Ising model on the honeycomb bilayer, with J₁, J₁′, J₂, J₃, J₄ and h

The infinite honeycomb bilayer consists of the integer points (x, y, z) with z = 0 or 1 and x − y not divisible by 3, with metric R² = x² + xy + y² + z². Each site has a spin σ = ±1, and H = Σ J σᵢσⱼ − Σ h σᵢ, counting each pair once, with couplings labelled by symmetry class.

class | R² | example | pairs per site
1 | 1 | (1,0,0) to (0,1,0), Δz = 0 | 3/2
1′ | 1 | (1,0,0) to (1,0,1), Δz = ±1 | 1/2
2 | 2 | (0,1,0) to (1,0,1) | 3/2
3 | 3 | (2,0,0) to (0,1,0) | 3
4 | 4 | (0,1,0) to (2,0,1), Δz = ±1 | 3

Bound the ground-state energy per site, E₀, for (J₁, J₁′, J₂, J₃, J₄, h) = (4, −1, −4, 4, 2, 17), (10, 6, −3, 2, −1, 25), (5, 3, 3, 1, 5, 61) and (20, −17, 11, 2, 5, 36).

With spatial averages M = ⟨σ⟩ and C = ⟨σᵢσⱼ⟩, the energy per site is E = (3/2)J₁C₁ + (1/2)J₁′C₁′ + (3/2)J₂C₂ + 3J₃C₃ + 3J₄C₄ − hM. An inequality that holds in every state of a small cluster can be averaged over all the cluster's symmetry images. That makes it a linear constraint on these moments in any configuration, periodic or not. Below, a, b, c, … are the values on a cluster's sites, in order, and brackets give the classes of their pairs. Each step adds a constraint that the last optimum violates, and minimizes E again. The steps were picked from a wider search, with the final certificate known.

For (4, −1, −4, 4, 2, 17), E = −17M + 6C₁ − (1/2)C₁′ − 6C₂ + 12C₃ + 6C₄. Term by term, E ≥ −95/2 at the moments (M, C₁, C₁′, C₂, C₃, C₄) = (1, −1, 1, 1, −1, −1).
On the pair a (0,1,0), b (2,0,1) [in class 4], L₁ = ⟨(1−a)(1−b)⟩ = 1 − 2M + C₄ ≥ 0. It was −2 at the last optimum; now linear programming gives E ≥ −71/2 at (1, −1, 1, 1, −1, 1).
On (1,0,0), (0,1,0) [in class 1], L₂ = ⟨(1−a)(1−b)⟩ = 1 − 2M + C₁ ≥ 0. It was −2; now E ≥ −61/2 at (0, −1, 1, 1, −1, −1).
On the equilateral triangle a (1,−1,0), b (2,0,0), c (0,1,0) [all pairs in class 3], ⟨(a+b+c)²⟩ = 3 + 6C₃ ≥ 1, as the sum is odd, so L₃ = 1 + 3C₃ ≥ 0. It was −2; now E ≥ −45/2 at (0, −1, 1, 1, −1/3, −1).
On (2,0,0), (0,1,0), (1,0,1) [ac, bc in class 2; ab in 3], (a+b−c)² ≥ 1 gives L₄ = 1 − 2C₂ + C₃ ≥ 0. It was −4/3; now E ≥ −37/2 at (0, −1, 1, 1/3, −1/3, −1).
On (1,−1,0), (0,1,0), (2,0,1) [ab in 3; ac, bc in 4], (a+b+c)² ≥ 1 gives L₅ = 1 + C₃ + 2C₄ ≥ 0. It was −4/3; now E ≥ −97/6 at (1/3, −1/3, 1, 1/3, −1/3, −1/3).
On (1,0,0), (0,1,0), (1,0,1) [ab in 1; ac in 1′; bc in 2], (a+b−c)² ≥ 1 gives L₆ = 1 + C₁ − C₁′ − C₂ ≥ 0. It was −2/3; now E ≥ −95/6 at (1/3, −1/3, 1/3, 1/3, −1/3, −1/3).
On the tetrahedron a (1,−1,0), b (2,0,0), c (0,1,0), d (1,0,1) [ad, bd, cd in 2; ab, ac, bc in 3], ⟨(a+b+c−d−1)²⟩ = 5 − 4M − 6C₂ + 6C₃ ≥ 1, so L₇ = 2 − 2M − 3C₂ + 3C₃ ≥ 0. It was −2/3; now E ≥ −263/18 at (1/3, −1/3, 5/9, 1/9, −1/3, −1/3).
On the tetrahedron a (1,−1,0), b (1,0,0), c (0,1,0), d (2,0,1) [ab, bc in 1; bd in 2; ac in 3; ad, cd in 4], ⟨(a+b+c+d−1)²⟩ = 5 − 8M + 4C₁ + 2C₂ + 2C₃ + 4C₄ ≥ 1, so L₈ = 2 − 4M + 2C₁ + C₂ + C₃ + 2C₄ ≥ 0. It was −8/9; now E ≥ −73/6 at (1/3, 1/9, 1, 1/9, −1/3, −1/3).
The certificate is E + 73/6 = (1/6)L₃ + (1/6)L₅ + (1/3)L₆ + (17/6)L₇ + (17/6)L₈ + (1/6)(1 − C₁′), in which no term is negative. From above, a search of periodic cells suggests σ = −1 only where y ≡ 0 mod 3 (12-site cell). Per cell 8 of 18, 0 of 6, 8 of 18, 24 of 36 and 24 of 36 pairs are antiparallel, which matches the optimum, so E₀ = −73/6.
Relative to the ordering energy (a uniformly random configuration’s energy minus this one’s), 73/6, the gap went 290%, 192%, 151%, 85%, 52%, 33%, 30%, 20%, 0, and dropping one constraint reopens it to 2.7% (L₃), 1.4% (L₅), 2.7% (L₆), 22% (L₇) or 20% (L₈). For general couplings the multipliers are (2J₁ + 2J₂ + 6J₃ − 3J₄ − h)/6 on L₃, (9J₄ − J₁ − J₂ − h)/6 on L₅, (7J₁ − 2J₂ − 2h)/6 on L₆, (h − 2J₁ − 2J₂)/6 on L₇, (J₁ + J₂ + h)/6 on L₈ and (2J₂ + 2h − 7J₁ − 3J₁′)/6 on (1 − C₁′). Varying J₁′ alone, the proof holds for J₁′ ≤ −2/3.

For (10, 6, −3, 2, −1, 25), E = −25M + 15C₁ + 3C₁′ − (9/2)C₂ + 6C₃ − 3C₄. With L₁ to L₈, E ≥ −49/2 at (0, −1, −1, 1/3, −1/3, 1).
On the centred triangle a (1,−1,0), b (1,0,0), c (2,0,0), d (0,1,0) [ab, bc, bd in 1; ac, ad, cd in 3], ⟨(a+b+c+d−1)²⟩ = 5 − 8M + 6C₁ + 6C₃ ≥ 1, so L₉ = 2 − 4M + 3C₁ + 3C₃ ≥ 0. It was −2; now E ≥ −22 at (0, −1, −1, 2/3, 1/3, 1).
On a (1,−1,0), b (1,0,0), c (0,1,0), d (1,0,1), e (2,0,1) [ab, bc, de in 1; bd in 1′; ad, be, cd in 2; ac in 3; ae, ce in 4], ⟨(a+b+c−d−e)²⟩ = 5 + 6C₁ − 2C₁′ − 6C₂ + 2C₃ − 4C₄ ≥ 1, so L₁₀ = 2 + 3C₁ − C₁′ − 3C₂ + C₃ − 2C₄ ≥ 0. It was −11/3; now E ≥ −20 at (1/2, 0, −1, 1/3, 0, 1).
On (1,0,0), (1,0,1) [in class 1′], L₁₁ = ⟨(1−a)(1−b)⟩ = 1 − 2M + C₁′ ≥ 0. It was −1; now E ≥ −33/2 at (0, −1, −1, 1/3, 1/3, −1/3).
On the square a (1,0,0), b (0,1,0), c (1,0,1), d (0,1,1) [ab, cd in 1; ac, bd in 1′; ad, bc in 2], ⟨(a+b+c+d−1)²⟩ = 5 − 8M + 4C₁ + 4C₁′ + 4C₂ ≥ 1, so L₁₂ = 1 − 2M + C₁ + C₁′ + C₂ ≥ 0. It was −2/3; now E ≥ −161/10 at (1/5, −3/5, −3/5, 3/5, 1/5, −2/5).
On the rectangle a (2,0,0), b (0,1,0), c (2,0,1), d (0,1,1) [ac, bd in 1′; ab, cd in 3; ad, bc in 4], ⟨(a+b+c+d−1)²⟩ = 5 − 8M + 4C₁′ + 4C₃ + 4C₄ ≥ 1, so L₁₃ = 1 − 2M + C₁′ + C₃ + C₄ ≥ 0. It was −1/5; now E ≥ −16 at (1/4, −1/2, −1/2, 1/2, 1/6, −1/6).
The certificate is E + 16 = (21/4)L₂ + (5/4)L₉ + (7/4)L₁₀ + (7/2)L₁₁ + (3/4)L₁₂ + (1/2)L₁₃. Take σ = −1 only where 2x − 5y + 6z ≡ 1, 2, 5, 13, 16, 17 mod 24 (32-site cell). Per cell 36 of 48, 12 of 16, 12 of 48, 40 of 96 and 56 of 96 pairs are antiparallel, which matches the optimum, so E₀ = −16.
Relative to the ordering energy, 16, the gap went 53%, 38%, 25%, 3.1%, 0.63%, 0, and dropping one constraint reopens it to 26% (L₂), 6.3% (L₉), 31% (L₁₀), 7.3% (L₁₁), 3.1% (L₁₂) or 0.63% (L₁₃). For general couplings the multipliers are (3J₁ − 3J₁′ − 3J₂ − 18J₃ + 18J₄ + 3h)/8 on L₂, (3J₂ + 10J₃ + h − 3J₁ − J₁′ − 10J₄)/8 on L₉, (3J₁ + J₁′ − 3J₂ − 2J₃ + 2J₄ − h)/8 on L₁₀, (2J₃ + h − 3J₁ − 8J₄)/2 on L₁₁, (9J₁ + 3J₁′ + 3J₂ − 6J₃ + 6J₄ − 3h)/8 on L₁₂ and (3J₁ + J₁′ − 3J₂ − 2J₃ + 14J₄ − h)/4 on L₁₃. Varying h alone, the proof holds for 18 ≤ h ≤ 27.

For (5, 3, 3, 1, 5, 61), E = −61M + (15/2)C₁ + (3/2)C₁′ + (9/2)C₂ + 3C₃ + 15C₄. With L₁ to L₁₃, E ≥ −85/2 at (1, 1, 1, −1, −1/3, 1).
On (0,1,0), (1,0,1) [in class 2], L₁₄ = ⟨(1−a)(1−b)⟩ = 1 − 2M + C₂ ≥ 0. It was −2; now E ≥ −311/10 at (3/5, 1/5, 1/5, 1/5, −1/15, 1/5).
On (2,0,0), (0,1,0) [in class 3], L₁₅ = ⟨(1−a)(1−b)⟩ = 1 − 2M + C₃ ≥ 0. It was −4/15; now E ≥ −61/2 at (1/2, 0, 0, 0, 0, 0).
On a (1,−1,0), b (2,0,0), c (0,1,0), d (2,0,1), e (0,1,1) [bd, ce in 1′; ab, ac, bc, de in 3; ad, ae, be, cd in 4], ⟨(a+b+c+d+e−2)²⟩ = 9 − 20M + 4C₁′ + 8C₃ + 8C₄ ≥ 1, so L₁₆ = 2 − 5M + C₁′ + 2C₃ + 2C₄ ≥ 0. It was −1/2; now E ≥ −303/10 at (3/5, 1/5, 1/5, 1/5, 1/5, 1/5).
On a (1,−1,0), b (1,0,0), c (2,0,0), d (0,1,0), e (1,−1,1), f (1,0,1), g (2,0,1), k (0,1,1) [ab, bc, bd, ef, fg, fk in 1; ae, bf, cg, dk in 1′; af, be, bg, bk, cf, df in 2; ac, ad, cd, eg, ek, gk in 3; ag, ak, ce, ck, de, dg in 4], ⟨(a+b+c+d+e+f+g+k−5)²⟩ = 33 − 80M + 12C₁ + 8C₁′ + 12C₂ + 12C₃ + 12C₄ ≥ 1, so L₁₇ = 8 − 20M + 3C₁ + 2C₁′ + 3C₂ + 3C₃ + 3C₄ ≥ 0. It was −6/5; now E ≥ −30 at (3/4, 1/2, 1/2, 1/2, 1/2, 1/2).
The certificate is E + 30 = (57/4)L₁ + (27/4)L₂ + L₁₁ + (15/4)L₁₄ + (9/4)L₁₅ + (1/4)L₁₇. Take σ = −1 only at (2,1,0), (0,1,1), with periods (2,2,0), (−2,4,0) (16-site cell). Per cell 6 of 24, 2 of 8, 6 of 24, 12 of 48 and 12 of 48 pairs are antiparallel, which matches the optimum, so E₀ = −30.
Relative to the ordering energy, 30, the gap went 42%, 3.7%, 1.7%, 1.0%, 0, and dropping one constraint reopens it to 43% (L₁), 7.5% (L₂), 3.3% (L₁₁), 8.3% (L₁₄), 1.0% (L₁₅) or 1.0% (L₁₇). The simpler choice of σ = +1 everywhere has moments (1, 1, 1, 1, 1, 1), so the certificate's nonzero term is L₁₇ = 2, and it lies (1/4)·2 = 1/2 above the lower bound.

For (20, −17, 11, 2, 5, 36), E = −36M + 30C₁ − (17/2)C₁′ + (33/2)C₂ + 6C₃ + 15C₄. With L₁ to L₁₇, E ≥ −49 at (0, −1, 1, −1, 1, 0).
On (1,0,0), (0,1,0), (2,0,1) [ab in 1; ac in 2; bc in 4], (a+b+c)² ≥ 1 gives L₁₈ = 1 + C₁ + C₂ + C₄ ≥ 0. It was −1; now E ≥ −197/5 at (1/5, −3/5, 1, −3/5, 1/5, 1/5).
On a (2,−2,0), b (0,−1,0), c (1,−1,0), d (3,−1,0), e (1,0,0), f (2,0,0), g (−1,1,0), k (0,1,0), l (2,1,0), m (0,2,0), o (1,0,1), add these lines, whose means follow the arrows:
  −2(a + b + d + e + g + l + m) − 6(c + f + k) − 8o → −40M
  4(ac + bc + df + fl + gk + km) → 24C₁
  −4eo → −4C₁′
  6(co + fo + ko) → 18C₂
  2(ab + cf + ck + dl + fk + gm) − (ae + be + de + eg + el + em) − 2(ad + bg + lm) → 0, in class 3
  3(ao + bo + do + go + lo + mo) → 18C₄
Over 2¹¹ states the least sum is −32, so L₁₉ = 16 − 20M + 12C₁ − 2C₁′ + 9C₂ + 9C₄ ≥ 0. It was −4/5; now E ≥ −39 at (1/7, −5/7, 1, −5/7, 5/21, 3/7).
On the sites of L₄, (a+b+c)² ≥ 1 gives L₂₀ = 1 + 2C₂ + C₃ ≥ 0. It was −4/21; now E ≥ −498/13 at (2/13, −9/13, 12/13, −8/13, 3/13, 4/13).
On (1,0,0), (2,0,0), (0,1,0) [ab, ac in 1; bc in 3], (a+b+c)² ≥ 1 gives L₂₁ = 1 + 2C₁ + C₃ ≥ 0. It was −2/13; now E ≥ −571/15 at (1/5, −3/5, 1, −3/5, 1/5, 13/45).
On (2,0,0), (0,1,0), (0,1,1) [bc in 1′; ab in 3; ac in 4], (a+b−c)² ≥ 1 gives L₂₂ = 1 − C₁′ + C₃ − C₄ ≥ 0. It was −4/45; now E ≥ −38 at (1/6, −5/9, 1, −5/9, 1/9, 1/9).
On a (2,−2,0), b (3,−2,0), c (0,−1,0), d (1,−1,0), e (3,−1,0), f (−1,0,0), g (1,0,0), k (2,0,0), l (−1,1,0), m (0,1,0), o (2,1,0), p (0,2,0), r (1,2,0), add:
  −2(a + b + c + d + e + f + k + l + m + o + p + r) − 4g → −28M
  3(ad + cd + ek + ko + lm + mp) + 2(ab + be + cf + dg + fl + gk + gm + or + pr) → 36C₁
  2(ac + eo + lp) + ag + bd + bk + cg + df + eg + fm + gl + go + gp + kr + mr → 18C₃
Over 2¹³ states the least sum is −22, so L₂₃ = 11 − 14M + 18C₁ + 9C₃ ≥ 0. It was −1/3; now E ≥ −265/7 at (1/7, −5/7, 1, −5/7, 3/7, 3/7).
The certificate is E + 265/7 = (13/28)L₂ + (81/28)L₁₈ + (113/84)L₁₉ + (3/4)L₂₀ + (7/12)L₂₃ + (122/21)(1 − C₁′). Take σ = −1 only at (0,−4,0), (0,−1,0), (−4,0,0), (4,0,0), (8,0,0), (0,1,0), (2,1,0), (5,1,0), (1,3,0), (1,5,0), (0,7,0), (1,8,0), (0,−4,1), (0,−1,1), (−4,0,1), (4,0,1), (8,0,1), (0,1,1), (2,1,1), (5,1,1), (1,3,1), (1,5,1), (0,7,1), (1,8,1), with periods (3,3,0), (−6,9,0) (60-site cell). Per cell 72 of 90, 0 of 30, 72 of 90, 64 of 180 and 64 of 180 pairs are antiparallel, and the moments are (1/5, −3/5, 1, −3/5, 13/45, 13/45), so −265/7 ≤ E₀ ≤ −563/15. The gap, (81/28)·(4/45) + (3/4)·(4/45) = 34/105, comes from L₁₈ = 4/45 and L₂₀ = 4/45. The search did not close it.
Relative to the ordering energy, 563/15, the gap went 31%, 5.0%, 3.9%, 2.1%, 1.4%, 1.2%, 0.86%, and dropping one constraint widens it to 1.1% (L₁₈), 4.0% (L₁₉) or 1.2% (L₂₃). Dropping just L₂ or L₂₀ costs nothing. The simpler choice of σ = −1 only where 2x − 5y ≡ 1, 2, 5, 13, 16, 17 mod 24 (32-site cell) has moments (1/4, −1/2, 1, −1/2, 1/6, 1/6), so the certificate's nonzero terms are L₁₈ = 1/6 and L₂₀ = 1/6, and it lies (81/28)·(1/6) + (3/4)·(1/6) = 17/28 above the lower bound.

The searches whose results were kept took 2 s.